Lowest level of a polyomino of 15 squares with repulsive walls

· A · · · ·
· B C · · ·
· D E F G H
· I J K L M
N O · · · ·

In the union of these 15 unit squares, a particle has the energy ∫|∇ψ|² + ∮αψ², so that ∂ψ/∂n + αψ = 0 on the boundary. Here α = 2 on every wall. Bound the lowest eigenvalue λ, in the continuum. How does λ respond to a change of one wall?

Bounds are rounded outwards (lower ones down, upper ones up). Gaps come from the printed bounds.

A constant ψ gives λ ≤ (2×22)/15 = 44/15. Along a straight run of squares, the energy per unit probability is at least the lowest level of an interval with the same length and end coefficients.

direction | runs | length | α at the ends | level ≥
along x | A | 1 | 2, 2 | 2.960
along x | BC, NO | 2 | 2, 2 | 1.159
along x | DEFGH, IJKLM | 5 | 2, 2 | 0.276
along y | ABDIO | 5 | 2, 2 | 0.276
along y | CEJ | 3 | 2, 2 | 0.631
along y | FK, GL, HM | 2 | 2, 2 | 1.159
along y | N | 1 | 2, 2 | 2.960

No square's two runs are cheaper than D's, so slicing gives λ ≥ 0.552.

From above, try a piecewise bilinear ψ with these corner values:

 ·  1  0  ·  ·  ·  ·
 ·  3  6  2  ·  ·  ·
 ·  7 16 11  8  5  2
 ·  7 17 20 17 11  4
 0  4  7  9  8  5  2
 1  2  0  ·  ·  ·  ·

Summed over A to O, ∫|∇ψ|² = (118 + 546 + 664 + 544 + 220 + 540 + 468 + 262 + 556 + 700 + 628 + 468 + 262 + 48 + 148)/6 = 3086/3 and ∫ψ² = (280 + 2568 + 3088 + 5242 + 9310 + 7326 + 4014 + 1216 + 3022 + 6670 + 6874 + 4014 + 1216 + 132 + 448)/36 = 13855/9. The integral of ψ² is 1720/3 where α = 2. So λ ≤ 19578/13855 ≤ 1.414.

Hersch's method gives each shared edge its own number p, and adds p∫ψ² over that edge to the energy on one side and −p∫ψ² on the other, which changes nothing in total. Each square then separates into intervals with these Robin coefficients at their ends (α at walls), and λ is at least the lowest square's level. The table gives each interval's two coefficients and its ground state, with rounded constants and coordinates measured within the square, and adds up the exact levels, each rounded down.

square | x ends: ground state | y ends: ground state | level ≥
A | (2, 2): cos(1.72x − 0.86) | (−1.344, 2): sinh(1.30(1−y) + 0.78) | 2.960 − 1.698 = 1.262
B | (2, −0.153): sin(0.964x + 0.45) | (−0.385, 1.344): sin(0.577(1−y) + 0.41) | 0.929 + 0.332 = 1.261
C | (0.153, 2): sin(1.17(1−x) + 0.53) | (−0.719, 2): sinh(0.332(1−y) + 0.17) | 1.371 − 0.111 = 1.260
D | (2, −0.291): sin(0.840x + 0.40) | (0.206, 0.385): cos(0.746y − 0.27) | 0.705 + 0.556 = 1.261
E | (0.291, 0.25): cos(0.719x − 0.38) | (0.146, 0.719): cos(0.863y − 0.17) | 0.517 + 0.743 = 1.260
F | (−0.25, 0.314): sinh(0.119(1−x) + 0.40) | (0.082, 2): sin(1.13(1−y) + 0.51) | −0.015 + 1.275 = 1.260
G | (−0.314, 0.617): sin(0.315(1−x) + 0.47) | (0.002, 2): sin(1.08(1−y) + 0.49) | 0.099 + 1.162 = 1.261
H | (−0.617, 2): sin(0.319(1−x) + 0.16) | (0, 2): cos(1.08y) | 0.101 + 1.159 = 1.260
I | (2, −0.291): sin(0.840x + 0.40) | (1.201, −0.206): sin(0.746y + 0.56) | 0.705 + 0.555 = 1.260
J | (0.291, 0.052): cos(0.566x − 0.47) | (2, −0.146): sin(0.970y + 0.45) | 0.320 + 0.940 = 1.260
K | (−0.052, 0.31): cos(0.472x + 0.11) | (2, −0.082): sin(1.02y + 0.47) | 0.222 + 1.038 = 1.260
L | (−0.31, 0.617): sin(0.324(1−x) + 0.48) | (2, −0.002): sin(1.08y + 0.49) | 0.104 + 1.156 = 1.260
M | (−0.617, 2): sin(0.319(1−x) + 0.16) | (2, 0): cos(1.08(1−y)) | 0.101 + 1.159 = 1.260
N | (2, −1.344): sinh(1.30x + 0.78) | (2, 2): cos(1.72y − 0.86) | −1.698 + 2.960 = 1.262
O | (1.344, 2): cos(1.60x − 0.70) | (2, −1.201): sinh(1.13y + 0.64) | 2.549 − 1.287 = 1.262

Hence λ ≥ 1.260, set by C, E, F, H, I, J, K, L and M. Subdividing tightens this. Each row below uses the optimal p on its grid for the lower bound, and Rayleigh–Ritz with piecewise biquadratic functions for the upper one. Graded parts grow as 1:3:5:… from both ends.

parts per side | numbers p | functions | lower | upper | gap/upper | time
1 | 19 | 83 | 1.261 | 1.281 | 1.6% | 6 ms
2 equal | 98 | 285 | 1.2716 | 1.2786 | 0.55% | 10 ms
4 graded | 436 | 1049 | 1.2759 | 1.2780 | 0.16% | 30 ms
8 graded | 1832 | 4017 | 1.27730 | 1.27785 | 0.043% | 0.1 s
16 graded | 7504 | 15713 | 1.27769 | 1.27784 | 0.012% | 0.5 s

With a single wall changed, the same two methods give these enclosures of λ, for seven of the twelve walls.

wall | α | lower | upper
right of A | 2 → 0 | 1.261 | 1.262
top of C | 2 → 0 | 1.215 | 1.217
top of A | 2 → 0 | 1.273 | 1.275
right of HM | 2 → 0 | 1.175 | 1.176
bottom of NO | 2 → 0 | 1.258 | 1.260
top of N | 2 → 0 | 1.271 | 1.272
right of C | 2 → 0 | 1.179 | 1.180